Bounds on the spin states of a linear bridge between two e_g³ ions

The cluster has five orbitals and eight electrons, with model parameters in eV:
- ions A and B: orbitals z² and x²−y² at ε = −7, with z² raised by 0.3; U = 4, J = 0.6
- ligand L: orbital z at ε = −4; U = 4
Each atom has Σ εᵢnᵢ + U Σ nᵢ↑nᵢ↓, plus Kanamori's (U − 5J/2)nᵢnⱼ − 2J Sᵢ·Sⱼ + J(c†ᵢ↑c†ᵢ↓cⱼ↓cⱼ↑ + h.c.) for each pair of its orbitals. The hopping −t Σσ (c†ᵢσ cⱼσ + h.c.) has t = 1.2 for A(z²)–L(z) and B(z²)–L(z).

E(S) is this finite model's lowest energy with total spin S, measured from −27.4 eV, the rounded minimum without hopping. Which spin is lowest, and how much of the Hilbert space does a proof need?

Bounds are rounded outwards (lower ones down, upper ones up, after a tiny safety margin that can shift even round values). Unless stated otherwise, differences and percentages come from the printed numbers, and those marked ≤ are rounded up.

Write n(s) for an atom with n electrons and spin s. The atomic multiplets used below are
- A and B: 2(0) at −10.371 and −9.029; 3(1/2) at −11.7; 4(0) at −9.4
- L: 0(0) at 0; 1(1/2) at −4; 2(0) at −4

Sort the states of spin S into classes by the multiplet on each atom, merging classes that differ by a symmetry of the bond pattern. If a state's parts have lengths xₖ, then ⟨H⟩ ≥ Σ fₖxₖ² − 2Σ τₖₗxₖxₗ, where fₖ is class k's atomic energy and τₖₗ, for l < k, is the norm of the hopping between two classes. So this comparison matrix's lowest eigenvalue bounds E(S) from below. H also conserves the parity of the electron count in each of {A(z²), L(z), B(z²)}, A(x²−y²) and B(x²−y²), so each parity sector can have its own matrix, and E(S) is at least the least of their bounds. Numerically a lowest state lies in (even, even, even) for S = 0 and 1. There the matrix has five classes for S = 0 and two classes for S = 1.

class | A L B | f | τ to earlier rows, S = 0 | τ to earlier rows, S = 1 | x² at the bound, S = 0 | true weight
1 | 3(1/2) 2(0) 3(1/2) | 0 | – | – | 0.625 | 0.625
2 | 4(0) 1(1/2) 3(1/2) | 2.3 | 1.70 to 1 | 1.70 to 1 | 0.321 | 0.321
3 | 4(0) 2(0) 2(0) | 3.629 | 1.44 to 2 | no such state | 0.028 | 0.028
4 | 4(0) 2(0) 2(0) | 4.971 | 0.892 to 2 | no such state | 0.007 | 0.007
5 | 4(0) 0(0) 4(0) | 8.6 | 2.40 to 2 | no such state | 0.019 | 0.019

With their entries unrounded, the matrices' lowest eigenvalues are at least −1.2154 and −0.9001. Next, keep all states below a cut in f. Alone they give an upper bound. Keeping their coupling to the rest, whose own block is replaced by floors from its comparison matrix, gives a lower bound. For S = 0 the cuts keep 4, 8 and 14 of 15 states. The last row is a verified diagonalization, and the others took 0.06 s in all.

method | E(0) | E(1)
classes by charge alone | ≥ −1.227 | ≥ −0.998
classes by multiplet | ≥ −1.216 | ≥ −0.901
classes by multiplet and parity | ≥ −1.216 | ≥ −0.901
cut at 1 eV | [−1.216, 0.001] | [−0.901, 0.001]
cut at 3 eV | [−1.216, −0.899] | [−0.901, −0.899]
cut at 6 eV | [−1.216, −1.042] | [−0.901, −0.899]
all states | [−1.2154, −1.2153] | [−0.9001, −0.8999]

For S = 0 the multiplet bound in the sector shown is tight to 10⁻⁶ eV before rounding. The ground state is a singlet, and the triplet is 315.2 to 315.5 meV higher. Given its upper bound, the rows down to classes by charge alone already exclude the other spin shown.

With every hopping scaled, the bound by multiplet and parity and a numerical eigenvector give these brackets.

factor | E(0) | E(1) | width/|E(0)|
0.25 | [−0.07854, −0.07853] | [−0.07577, −0.07576] | ≤0.02%
0.5 | [−0.31524, −0.31523] | [−0.27917, −0.27916] | ≤0.01%
1.5 | [−2.48454, −2.48453] | [−1.64330, −1.64329] | ≤0.01%
2 | [−3.93028, −3.93027] | [−2.43365, −2.43364] | ≤0.01%